Borromean windows of ABCD and its parts, in Gaussian wells

Particles move in the three-dimensional continuum at zero total momentum, with H = Σkᵢpᵢ² + gΣxᵢⱼ v(rᵢⱼ), p = −i∇ and v(r) = −exp(−r²). Here k = ħ²/2m is 1/5 for A, 1/10 for B, 1 for C and 1/3 for D, and x is 1 for AB, 4 for AC, 1.2 for AD, 3.7 for BC, 1.4 for BD and 4.4 for CD. For ABC, ABD, ACD, BCD and ABCD, numbered as written, bound the critical g above which H has negative spectrum. Which can be bound while none of their parts is?

Bounds are rounded outwards (lower ones down, upper ones up), which can only narrow a proved window. The table's ratios come from the printed bounds, and are also rounded outwards.

Counting nodes at zero energy shows that p² + gv first binds at g₀ ∈ [2.684, 2.6841]. So a pair binds at g₀(kᵢ + kⱼ)/x, which is in [0.805, 0.806] for AB, [0.805, 0.806] for AC, [1.192, 1.193] for AD, [0.797, 0.798] for BC, [0.830, 0.831] for BD and [0.813, 0.814] for CD.
If the kinetic energy T is at least Σaᵢⱼpᵢⱼ², with each pᵢⱼ conjugate to rᵢⱼ, then H ≥ 0 for g ≤ g₀ min(a/x). The naive shares (kᵢ + kⱼ)/(number of bodies − 1) drop each pair's overall motion, and Hall and Post's (kᵢ + kⱼ)(mᵢ + mⱼ)/Σm do not. Better still, take a simplex with squared edges Dᵢⱼ, put (Dⱼₗ − Dᵢₗ)/2Dᵢⱼ of each spectator's pₗ into pᵢⱼ, match T whenever pᵢ = −pⱼ and the rest vanish, and tune D until a is nearly proportional to x. Shares and their equations are exact rationals, used unrounded, and decimals of a/x are rounded down. In the other direction, a trial state has negative energy above g = ⟨T⟩/⟨−Σxv⟩.

ABC. For AB, AC and BC, the naive a/x = (3/20, 3/20, 0.1486) gives 0.398, and Hall and Post's (9/32, 0.1125, 0.2043) gives only 0.301. Edges D₁₂ = 33, D₁₃ = 62 and D₂₃ = 58 give p₁₂ = (p₁ − p₂)/2 − (2/33)p₃, p₁₃ = (p₁ − p₃)/2 + (25/124)p₂ and p₂₃ = (p₂ − p₃)/2 + (1/4)p₁. Matching needs
a₁₂ + 0.0890 a₁₃ + (1/16) a₂₃ ≈ 0.3
0.3143 a₁₂ + a₁₃ + (9/16) a₂₃ ≈ 1.2
0.1931 a₁₂ + 0.4923 a₁₃ + a₂₃ ≈ 1.1
so T ≈ 0.1898 p₁₂² + 0.7498 p₁₃² + 0.6942 p₂₃². Now a/x ≥ (0.1898, 0.1874, 0.1876), and nothing binds up to 0.502. A Gaussian with ⟨r²⟩ ≈ (2.01, 3.38, 3.18) has ⟨T⟩ ≤ 1.205 and ⟨Σxv⟩ ≤ −1.632, so its energy is negative from g = 0.739.

ABD. For AB, AD and BD, the naive a/x = (3/20, 2/9, 0.1547) gives 0.402, and Hall and Post's (1/4, 0.1975, 0.2235) gives 0.530. Edges D₁₂ = 29, D₁₃ = 45 and D₂₃ = 36 give p₁₂ = (p₁ − p₂)/2 − (9/58)p₃, p₁₃ = (p₁ − p₃)/2 + (7/90)p₂ and p₂₃ = (p₂ − p₃)/2 + (2/9)p₁. Matching needs
a₁₂ + 0.1783 a₁₃ + 0.0772 a₂₃ ≈ 0.3
0.4293 a₁₂ + a₁₃ + 0.5216 a₂₃ ≈ 0.5333
0.1189 a₁₂ + 0.3338 a₁₃ + a₂₃ ≈ 0.4333
so T ≈ 0.2273 p₁₂² + 0.2710 p₁₃² + 0.3158 p₂₃². Now a/x ≥ (0.2273, 0.2258, 0.2255), and nothing binds up to 0.605. A Gaussian with ⟨r²⟩ ≈ (2.56, 3.73, 2.98) has ⟨T⟩ ≤ 0.6023 and ⟨Σxv⟩ ≤ −0.6802, so its energy is negative from g = 0.886.

ACD. For AC, AD and CD, the naive a/x = (3/20, 2/9, 5/33) gives 0.402, and Hall and Post's (1/5, 0.3950, 0.1346) gives only 0.361. Edges D₁₂ = 35, D₁₃ = 29 and D₂₃ = 38 give p₁₂ = (p₁ − p₂)/2 + (9/70)p₃, p₁₃ = (p₁ − p₃)/2 + (3/58)p₂ and p₂₃ = (p₂ − p₃)/2 − (3/38)p₁. Matching needs
a₁₂ + 0.2010 a₁₃ + 0.3352 a₂₃ ≈ 1.2
0.1380 a₁₂ + a₁₃ + 0.1773 a₂₃ ≈ 0.5333
0.3951 a₁₂ + 0.3044 a₁₃ + a₂₃ ≈ 1.333
so T ≈ 0.8391 p₁₂² + 0.2537 p₁₃² + 0.9246 p₂₃². Now a/x ≥ (0.2097, 0.2113, 0.2101), and nothing binds up to 0.562. A Gaussian with ⟨r²⟩ ≈ (2.99, 2.52, 3.21) has ⟨T⟩ ≤ 1.508 and ⟨Σxv⟩ ≤ −1.838, so its energy is negative from g = 0.821.

BCD. For BC, BD and CD, the naive a/x = (0.1486, 0.1547, 5/33) gives 0.398, and Hall and Post's (0.2335, 0.2874, 0.08658) gives only 0.232. Edges D₁₂ = 47, D₁₃ = 32 and D₂₃ = 54 give p₁₂ = (p₁ − p₂)/2 + (11/47)p₃, p₁₃ = (p₁ − p₃)/2 + (7/64)p₂ and p₂₃ = (p₂ − p₃)/2 − (5/36)p₁. Matching needs
a₁₂ + 0.1526 a₁₃ + 0.4082 a₂₃ ≈ 1.1
0.0707 a₁₂ + a₁₃ + 0.1304 a₂₃ ≈ 0.4333
0.5388 a₁₂ + 0.3713 a₁₃ + a₂₃ ≈ 1.333
so T ≈ 0.7121 p₁₂² + 0.2723 p₁₃² + 0.8485 p₂₃². Now a/x ≥ (0.1924, 0.1945, 0.1928), and nothing binds up to 0.516. A Gaussian with ⟨r²⟩ ≈ (3.04, 2.23, 3.46) has ⟨T⟩ ≤ 1.355 and ⟨Σxv⟩ ≤ −1.791, so its energy is negative from g = 0.757.

ABCD. For AB, AC, AD, BC, BD and CD, the naive a/x = (1/10, 1/10, 4/27, 0.09909, 0.1031, 0.1010) gives 0.265, and Hall and Post's (9/38, 0.09473, 0.1871, 0.1721, 0.2117, 0.06379) gives only 0.171. Edges D₁₂ = 75, D₁₃ = 134, D₁₄ = 111, D₂₃ = 121, D₂₄ = 92 and D₃₄ = 148 give p₁₂ = (p₁ − p₂)/2 − (13/150)p₃ − (19/150)p₄, p₁₃ = (p₁ − p₃)/2 + (23/134)p₂ + (37/268)p₄, p₁₄ = (p₁ − p₄)/2 + (17/222)p₂ + (7/111)p₃, p₂₃ = (p₂ − p₃)/2 + (59/242)p₁ + (28/121)p₄, p₂₄ = (p₂ − p₄)/2 + (9/46)p₁ + (27/184)p₃ and p₃₄ = (p₃ − p₄)/2 − (23/296)p₁ − (29/296)p₂. Matching needs
a₁₂ + 0.1078 a₁₃ + 0.1793 a₁₄ + 0.0656 a₂₃ + 0.0926 a₂₄ + 0.00041 a₃₄ ≈ 0.3
0.3442 a₁₂ + a₁₃ + 0.1909 a₁₄ + 0.5532 a₂₃ + 0.0024 a₂₄ + 0.3337 a₃₄ ≈ 1.2
0.3927 a₁₂ + 0.1310 a₁₃ + a₁₄ + 0.00015 a₂₃ + 0.4839 a₂₄ + 0.1783 a₃₄ ≈ 0.5333
0.1708 a₁₂ + 0.4511 a₁₃ + 0.00018 a₁₄ + a₂₃ + 0.1248 a₂₄ + 0.3576 a₃₄ ≈ 1.1
0.1394 a₁₂ + 0.0011 a₁₃ + 0.3324 a₁₄ + 0.0721 a₂₃ + a₂₄ + 0.1616 a₃₄ ≈ 0.4333
0.0016 a₁₂ + 0.4071 a₁₃ + 0.3170 a₁₄ + 0.5350 a₂₃ + 0.4183 a₂₄ + a₃₄ ≈ 1.333
so T ≈ 0.1485 p₁₂² + 0.5925 p₁₃² + 0.1805 p₁₄² + 0.5472 p₂₃² + 0.2065 p₂₄² + 0.6556 p₃₄². Now a/x ≥ (0.1484, 0.1481, 0.1503, 0.1478, 0.1475, 0.1489), and nothing binds up to 0.395. A Gaussian with ⟨r²⟩ ≈ (2.03, 3.33, 2.86, 3.02, 2.39, 3.64) has ⟨T⟩ ≤ 1.717 and ⟨Σxv⟩ ≤ −2.948, so its energy is negative from g = 0.583.

Sums of correlated Gaussians (their number and time in brackets) give upper bounds. The last column is the critical g relative to the g at which one of the cluster's pairs first binds, so it is at most 1.
cluster | critical g ≥ | ≤, small basis | ≤, large basis | ratio
ABC | 0.502 | 0.608 (8, 0.1 s) | 0.603 (32, 0.6 s) | [0.629, 0.757]
ABD | 0.605 | 0.728 (8, 0.1 s) | 0.719 (32, 0.6 s) | [0.750, 0.894]
ACD | 0.562 | 0.678 (8, 0.1 s) | 0.671 (32, 0.6 s) | [0.697, 0.834]
BCD | 0.516 | 0.625 (8, 0.1 s) | 0.619 (32, 0.7 s) | [0.646, 0.777]
ABCD | 0.395 | 0.508 (10, 0.2 s) | 0.503 (48, 1.6 s) | [0.494, 0.632]
ABC is bound with no bound part for 0.603 < g ≤ 0.797. ABD is bound with no bound part for 0.719 < g ≤ 0.805. ACD is bound with no bound part for 0.671 < g ≤ 0.805. BCD is bound with no bound part for 0.619 < g ≤ 0.797. ABCD has negative spectrum before any pair does, but ABC is only excluded up to 0.502, so which of them binds first is undecided.